Entropy of the six-colouring problem on the bilayer kagome lattice

The infinite bilayer kagome lattice has sites A to F in each cell (x,y). The bonds are A–B, A–C, A–C(−1,0), A–E, A–E(0,−1), B–D, B–D(−1,0), B–F, B–F(0,−1), C–D, C–E, C–E(1,−1), D–F, D–F(1,−1), E–F and their translates, where a bare letter means cell 0. Each site has one of the colours a, b, c, d, e, f, and δᵢⱼ is 1 for equal colours and 0 otherwise. The Boltzmann weight has a factor (1 − δᵢⱼ) for each bond. Z sums these weights on a box of N sites with free boundaries. Bound p = lim (ln Z)/N, the entropy per site.

Bounds are rounded outwards (lower ones down, upper ones up). Gaps and percentages come from the printed numbers.

Give the states a, b, c, d, e, f independent probabilities (0, 0, 1/2, 1/2, 0, 0) on A; (1/2, 0, 0, 0, 0, 1/2) on B; (0, 0, 0, 0, 1/2, 1/2) on C; (0, 1/2, 0, 1/2, 0, 0) on D; (1/2, 1/2, 0, 0, 0, 0) on E; (0, 0, 1/2, 0, 1/2, 0) on F, which breaks no exclusion. No state has an entropy above p, so p ≥ 0.6931.

Order the sites by y, then x, then letter, and write the weight as a product of one factor W per site, which depends on that site and on a few earlier ones, its shield. Summing over the last site turns its W into a number R(shield), and so on backwards, so each site multiplies Z by between min R and max R. Moving a positive factor from some sites in one W to their translates in another leaves p unchanged, and can make R more even. Each site is numbered 0, and its shield 1, 2, … is the first k of its list, but always includes those before the semicolon, with which it interacts.
A: C(−1,0), E(0,−1); E(1,−1), D(−1,0), F(0,−1), F(1,−1), E(−1,0), E(2,−1)
B: A, D(−1,0), F(0,−1); F(1,−1), E(1,−1), F(−1,0), F(2,−1), E(−1,0)
C: A, E(1,−1); B, F(1,−1), E(2,−1), F(2,−1), E(−1,0), F(−1,0)
D: C, B, F(1,−1); F(2,−1), A, E(1,−1), E(2,−1), F(−1,0)
E: C, A; D, B, E(−1,0), F(−1,0), E(2,−1), E(−2,0)
F: E, D, B; F(−1,0), E(−1,0), F(2,−1), F(−2,0), F(1,−1)
Shield states are listed up to permuting the colours. States that break an exclusion within the shield cannot occur, and are left out.

With nothing moved, only the sites that interact with site 0 matter.
A: With the exclusion already obeyed on 1–2, W = (1 − δ₀₁)(1 − δ₀₂), and R = 4 always.
B: With the exclusion already obeyed on 2–3, W = (1 − δ₀₁)(1 − δ₀₂)(1 − δ₀₃), so R(aab) = R(aba) = 4, R(abc) = 3.
C: W = (1 − δ₀₁)(1 − δ₀₂), so R(aa) = 5, R(ab) = 4.
D: W = (1 − δ₀₁)(1 − δ₀₂)(1 − δ₀₃), so R(aaa) = 5, R(aab) = R(aba) = R(abb) = 4, R(abc) = 3.
E: With the exclusion already obeyed on 1–2, W = (1 − δ₀₁)(1 − δ₀₂), and R = 4 always.
F: With the exclusion already obeyed on 2–3, W = (1 − δ₀₁)(1 − δ₀₂)(1 − δ₀₃), so R(aab) = R(aba) = 4, R(abc) = 3.
Hence 4 × 3 × 4 × 3 × 4 × 3 ≤ e^(6p) ≤ 4 × 4 × 5 × 5 × 4 × 4, and 1.242 ≤ p ≤ 1.461.

At k = 3, move factors from 1,2 of C to 0,3 of A and 1,2 of D to 0,3 of C.
A: With the exclusion already obeyed on 1–2, W = (1 − δ₀₁)(1 − δ₀₂) · (5/4)^δ₀₃, so R(aba) = R(abb) = 4, R(abc) = 5/4 + 3 = 17/4.
B: With the exclusion already obeyed on 2–3, W = (1 − δ₀₁)(1 − δ₀₂)(1 − δ₀₃), so R(aab) = R(aba) = 4, R(abc) = 3.
C: With the exclusion already obeyed on 1–3, W = (1 − δ₀₁)(1 − δ₀₂) · (4/5)^δ₁₂ · (4/3)^δ₀₃, so R(aab) = 16/15 + 4×4/5 = 64/15, R(abb) = 4, R(abc) = 4/3 + 3 = 13/3.
D: W = (1 − δ₀₁)(1 − δ₀₂)(1 − δ₀₃) · (3/4)^δ₁₂, so R(aaa) = 5×3/4 = 15/4, R(aab) = R(abc) = 4×3/4 = 3, R(aba) = R(abb) = 4.
E: With the exclusion already obeyed on 1–2 and 1–3, W = (1 − δ₀₁)(1 − δ₀₂), and R = 4 always.
F: With the exclusion already obeyed on 2–3, W = (1 − δ₀₁)(1 − δ₀₂)(1 − δ₀₃), so R(aab) = R(aba) = 4, R(abc) = 3.
Hence 4 × 3 × 4 × 3 × 4 × 3 ≤ e^(6p) ≤ 17/4 × 4 × 13/3 × 4 × 4 × 4, and 1.242 ≤ p ≤ 1.410.

At k = 4, move factors from 1,2 of C to 0,3 of A; 2,3 of D to 0,4 of B; 1,2 of D to 0,3 of C; 1,3 of D to 0,4 of C; 1,4 of E to 0,3 of C; 1,2 of F to 0,3 of E and 1,3 of F to 0,4 of E.
A: With the exclusion already obeyed on 1–2 and 1–4, W = (1 − δ₀₁)(1 − δ₀₂) · (5/4)^δ₀₃, so R(abcb) = R(abcc) = R(abcd) = 5/4 + 3 = 17/4, and otherwise R = 4.
B: With the exclusion already obeyed on 2–3, W = (1 − δ₀₁)(1 − δ₀₂)(1 − δ₀₃) · (6/5)^δ₀₄, so R(aabc) = R(abac) = 6/5 + 3 = 21/5, R(abca) = R(abcb) = R(abcc) = 3, R(abcd) = 6/5 + 2 = 16/5, and otherwise R = 4.
C: With the exclusion already obeyed on 1–3 and 2–4, W = (1 − δ₀₁)(1 − δ₀₂) · (4/5)^δ₁₂ · (6/5)^(δ₀₃ + δ₀₄) · (10/11)^δ₀₃, so R(aabb) = 1168/275, R(aabc) = 1164/275, R(abba) = 4, R(abbc) = 21/5, R(abca) = 45/11, R(abcc) = 72/55 + 3 = 237/55, R(abcd) = 236/55.
D: W = (1 − δ₀₁)(1 − δ₀₂)(1 − δ₀₃) · (5/6)^(δ₁₂ + δ₁₃ + δ₂₃), so R(aaaa) = R(aaab) = 5×125/216 = 625/216, R(abca) = R(abcb) = R(abcc) = R(abcd) = 3, and otherwise R = 10/3.
E: With the exclusion already obeyed on 1–2, 1–3, 2–4 and 3–4, W = (1 − δ₀₁)(1 − δ₀₂) · (11/10)^δ₁₄ · (4/3)^(δ₀₃ + δ₀₄), so R(abba) = 4×11/10 = 22/5, R(abbc) = 4/3 + 3 = 13/3, R(abca) = 22/15 + 3×11/10 = 143/30, R(abcd) = 2×4/3 + 2 = 14/3.
F: With the exclusion already obeyed on 2–3, W = (1 − δ₀₁)(1 − δ₀₂)(1 − δ₀₃) · (3/4)^(δ₁₂ + δ₁₃), and R = 4×3/4 = 3 always.
Hence 4 × 3 × 4 × 625/216 × 13/3 × 3 ≤ e^(6p) ≤ 17/4 × 21/5 × 237/55 × 10/3 × 143/30 × 3, and 1.249 ≤ p ≤ 1.368.

Next, arbitrary moved factors are optimized for each side separately, the lower one by a local search. The upper bound is then the Markov entropy decomposition, which replaces the entropy per site by that of a site given its shield. Gaps are relative to Δ ≈ 1.32, the midpoint of the best bounds.
k | shield states | p ≥ | p ≤ | gap/Δ | time
2 | 15 | 1.242 | 1.461 | 17% | 0.4 s
3 | 19 | 1.243 | 1.406 | 12% | 0.8 s
4 | 53 | 1.257 | 1.357 | 7.6% | 9 s
5 | 140 | 1.294 | 1.330 | 2.7% | 0.2 s
6 | 463 | 1.311 | 1.324 | 0.98% | 0.5 s
7 | 2,060 | 1.3120 | 1.3200 | 0.61% | 2 s
8 | 9,030 | 1.3127 | 1.3179 | 0.39% | 29 s

The Bethe approximation, 1.3360, lies 1.4% of Δ above the best upper bound. At k = 6, the upper bound is 1.461 with nothing moved, no better with one-site factors, 1.331 with pairs, 1.325 with triples and 1.324 with four-site factors, as with all factors.